A one-dimensional mixture of two Bose gases and one Fermi gas with contact repulsion

Spinless particles fill an infinite line, with ħ = 1, total density 1 and pair potentials λc δ(x − x′). We bound the ground-state energy per particle, E, at λ = 0.05, 0.1, 1 and 2.

Species | Density | Mass | c with A | c with B | c with C
A (boson) | 0.8 | 1 | 4 | 1 | 1
B (boson) | 0.1 | 4 | 1 | 2 | 2
C (fermion) | 0.1 | 1 | 1 | 2 | –

Bounds on E and e(γ) are rounded outwards (lower ones down, upper ones up). Gaps come from the printed numbers.

A Lieb–Liniger gas of density n, inverse mass μ and coupling g has the energy density μn³e(γ)/2, with γ = g/(μn). Here e rises from γ at weak coupling to π²/3, and is enclosed from its integral equation, at the unrounded γ. The lowest state of any symmetry is bosonic, so this is a lower bound for any set of species that share μ and g. Split H into such pieces, where the μ's of those that hold a species add to at most its 1/mass, and the g's of those that hold a pair to at most its λc. The pieces' energies add to a lower bound. Like fermions never meet, so their coupling counts as ∞.

λ | Piece | n | μ | g | γ | e(γ) ≥ | Energy
0.05 | ABC | 1 | 0.214 | 0.05 | 0.234 | 0.18923 | 0.020248
0.05 | BC | 0.2 | 0.0359 | 0.05 | 6.96 | 2.0382 | 0.000293
0.05 | A | 0.8 | 0.786 | 0.15 | 0.239 | 0.19277 | 0.038788
0.05 | C | 0.1 | 0.7501 | ∞ | ∞ | 3.2898 | 0.001234
So E ≥ 0.06056.
0.1 | ABC | 1 | 0.228 | 0.1 | 0.439 | 0.3276 | 0.03735
0.1 | BC | 0.2 | 0.022 | 0.1 | 22.7 | 2.783 | 0.00024
0.1 | A | 0.8 | 0.772 | 0.3 | 0.486 | 0.3572 | 0.07059
0.1 | C | 0.1 | 0.75 | ∞ | ∞ | 3.289 | 0.00123
So E ≥ 0.1094.
1 | ABC | 1 | 0.25 | 1 | 4.00 | 1.584 | 0.1980
1 | A | 0.8 | 0.75 | 3 | 5.00 | 1.768 | 0.3395
1 | C | 0.1 | 0.75 | ∞ | ∞ | 3.289 | 0.0012
So E ≥ 0.538. Unused coupling: BB 1, BC 1.
2 | ABC | 1 | 0.25 | 1.86 | 7.44 | 2.090 | 0.2613
2 | AC | 0.9 | 0.025 | 0.136 | 6.04 | 1.924 | 0.0175
2 | A | 0.8 | 0.725 | 6.004 | 10.4 | 2.335 | 0.4334
2 | C | 0.1 | 0.725 | ∞ | ∞ | 3.289 | 0.0012
So E ≥ 0.713. Unused coupling: AB 0.14, AC 0.004, BB 2.14, BC 2.14.

From above, a group of species shares one Lieb–Liniger wavefunction, with μ averaged over its particles and g over its pairs. Groups that overlap are independent, and add the mean field λc n n′ for each two of their species. Separate domains divide the line; n is then the density inside one, and its energy is weighted by its share.

λ | Group | Domain (share) | n | μ | g | γ | e(γ) ≤ | Energy
0.05 | A | 1 (1) | 0.8 | 1 | 0.2 | 0.250 | 0.2010 | 0.051456
0.05 | B | 1 (1) | 0.1 | 0.25 | 0.1 | 4.00 | 1.585 | 0.000198
0.05 | C | 1 (1) | 0.1 | 1 | ∞ | ∞ | 3.290 | 0.001645
Mean field adds 0.009000, so E ≤ 0.06230.
0.1 | A | 1 (1) | 0.8 | 1 | 0.4 | 0.500 | 0.3660 | 0.09370
0.1 | B | 1 (1) | 0.1 | 0.25 | 0.2 | 8.00 | 2.147 | 0.00027
0.1 | C | 1 (1) | 0.1 | 1 | ∞ | ∞ | 3.290 | 0.00165
Mean field adds 0.01800, so E ≤ 0.1137.
1 | A | 1 (1) | 0.8 | 1 | 4 | 5.00 | 1.769 | 0.4529
1 | BC | 1 (1) | 0.2 | 0.625 | ∞ | ∞ | 3.290 | 0.0082
Mean field adds 0.1600, so E ≤ 0.622.
2 | A | 1 (0.93) | 80/93 | 1 | 8 | 9.30 | 2.259 | 0.6686
2 | C | 1 (0.93) | 10/93 | 1 | ∞ | ∞ | 3.290 | 0.0019
2 | B | 2 (0.07) | 10/7 | 0.25 | 4 | 11.2 | 2.390 | 0.0610
Mean field adds 0.1720, so E ≤ 0.904.

Method | λ = 0.05 | λ = 0.1 | λ = 1 | λ = 2
E ≥, pieces of one species (0.02 s per λ) | 0.05329 | 0.0956 | 0.454 | 0.593
E ≥, pieces of up to two species (0.05 s) | 0.06008 | 0.1085 | 0.533 | 0.707
E ≥, pieces of up to three species (0.07 s) | 0.06056 | 0.1094 | 0.538 | 0.713
E ≤, all independent | 0.06230 | 0.1137 | 0.635 | 0.954
E ≤, one group | 1.52157 | 1.5216 | 1.522 | 1.522
E ≤, all apart | 0.10895 | 0.1820 | 0.778 | 1.017
E ≤, best grouping | 0.06230 | 0.1137 | 0.622 | 0.904
best gap/upper bound | 2.8% | 3.8% | 14% | 21%